Stability against breakup of a negative biexciton with hole masses 5 and 1 and electron masses 5, 1 and 1

Five point charges move in continuous three-dimensional space, with H = Σ pᵢ²/2mᵢ + Σᵢ<ⱼ qᵢqⱼ/rᵢⱼ and ħ = 1. Particles 1 to 5 have charges +1, −1, +1, −1, −1 and masses 5, 5, 1, 1, 1. E is the bottom of the spectrum, at zero total momentum, with identical particles symmetric in space. Labels such as 12 name groups of particles. Is there a bound state, and by how much?

All bounds are rounded outwards (lower ones down, upper ones up). Percentages come from the printed numbers and, except the first trial function's, are rounded down.

By the HVZ theorem the continuum starts at the lowest breakup into two fragments. A trial energy proves binding only against lower bounds on those. A fragment with no attraction counts as 0, and a pair with attraction −g/r and ν = 1/mᵢ + 1/mⱼ has −g²/(2ν). Triples are bounded below by a verified local energy (Barta) or by their pairs, and quadruples by a splitting into triples. Upper bounds come from Gaussians or from their own breakups. Rounded outwards:
12: g = 1, ν = 0.4, energy −1.25
14, 15: g = 1, ν = 1.2, energy [−0.416667, −0.416666]
23: g = 1, ν = 1.2, energy [−0.416667, −0.416666]
34, 35: g = 1, ν = 2, energy −0.25
123: [−1.251710, −1.250000], not shown to be below its pair 12
124, 125: [−1.251710, −1.250000], not shown to be below its pair 12
134, 135: [−0.417605, −0.416666], not shown to be below its pair 14
145: [−0.438940, −0.436494], at least 4.7% below its pair 14
234, 235: [−0.417605, −0.416666], not shown to be below its pair 23
345: [−0.263795, −0.262004], at least 4.8% below its pair 34
1234, 1235: [−1.520076, −1.500000]
1245: [−1.252781, −1.250000]
1345: [−0.789957, −0.693307]
2345: [−0.467476, −0.416666]

The breakups, up to symmetry, are:
fragments | their charges | energy
345 + 12 | −1, 0 | [−1.513795, −1.512004]
124 + 35 | −1, 0 | [−1.501710, −1.500000]
1234 + 5 | 0, −1 | [−1.520076, −1.500000]
123 + 45 | +1, −2 | [−1.251710, −1.250000]
1245 + 3 | −2, +1 | [−1.252781, −1.250000]
145 + 23 | −1, 0 | [−0.855607, −0.853160]
234 + 15 | −1, 0 | [−0.834272, −0.833332]
1345 + 2 | 0, −1 | [−0.789957, −0.693307]
134 + 25 | +1, −2 | [−0.417605, −0.416666]
2345 + 1 | −2, +1 | [−0.467476, −0.416666]
245 + 13 | −3, +2 | 0
The threshold is in [−1.520076, −1.512004].

A first trial function is exp(−Σ aᵢⱼrᵢⱼ²), with a₁₂ = 1.8, a₁₄ = a₁₅ = 0.0013, a₂₃ = 0.0013, a₃₄ = a₃₅ = 0.029 and the rest zero. Its kinetic energy is (3/2)Σaν ≈ (3/2)(1.8 × 0.4 + 2 × 0.0013 × 1.2 + 0.0013 × 1.2 + 2 × 0.029 × 2) ≈ 1.261. Each ⟨1/r⟩ is √(8/(πΩ)), where Ω is the pair's resistance in a network of conductances aᵢⱼ: Ω₁₂ = 0.5553, Ω₁₃ = 264.0, Ω₁₄ = Ω₁₅ = 274.9, Ω₂₃ = 264.2, Ω₂₄ = Ω₂₅ = 275.0, Ω₃₄ = Ω₃₅ = 33.49, Ω₄₅ = 66.01. The potential energy is −2.141 + 0.09821 − 2 × 0.09625 − 0.09818 + 2 × 0.09623 − 2 × 0.2757 + 0.1964 ≈ −2.496. The total, about −1.235, is 19% short of −1.520076.

Sums of such Gaussians, symmetrized and with every aᵢⱼ locally optimized as a random search adds terms, under a growing cap on their widths, give in ball arithmetic the upper bounds U. Margins are relative, and rounded down.
Gaussians | U | margin below −1.520076 | below −1.512004 (no proof) | seconds
1 | −1.2771 | −16.0% | −15.6% | 0.04
4 | −1.4841 | −2.37% | −1.85% | 0.2
12 | −1.5062 | −0.913% | −0.384% | 0.6
35 | −1.511376 | −0.573% | −0.0416% | 1.5
100 | −1.511943 | −0.536% | −0.00404% | 4.1
300 | −1.511974 | −0.533% | −0.00199% | 24

The best U stays 3.0×10⁻⁵ above the fragments' upper bound, with ⟨r₂₄⟩ = 130 in the last trial state. So no binding is found, though these bounds don't exclude it. A separate splitting of H into triples gives E ≥ −1.7915, so the binding energy is at most 0.280.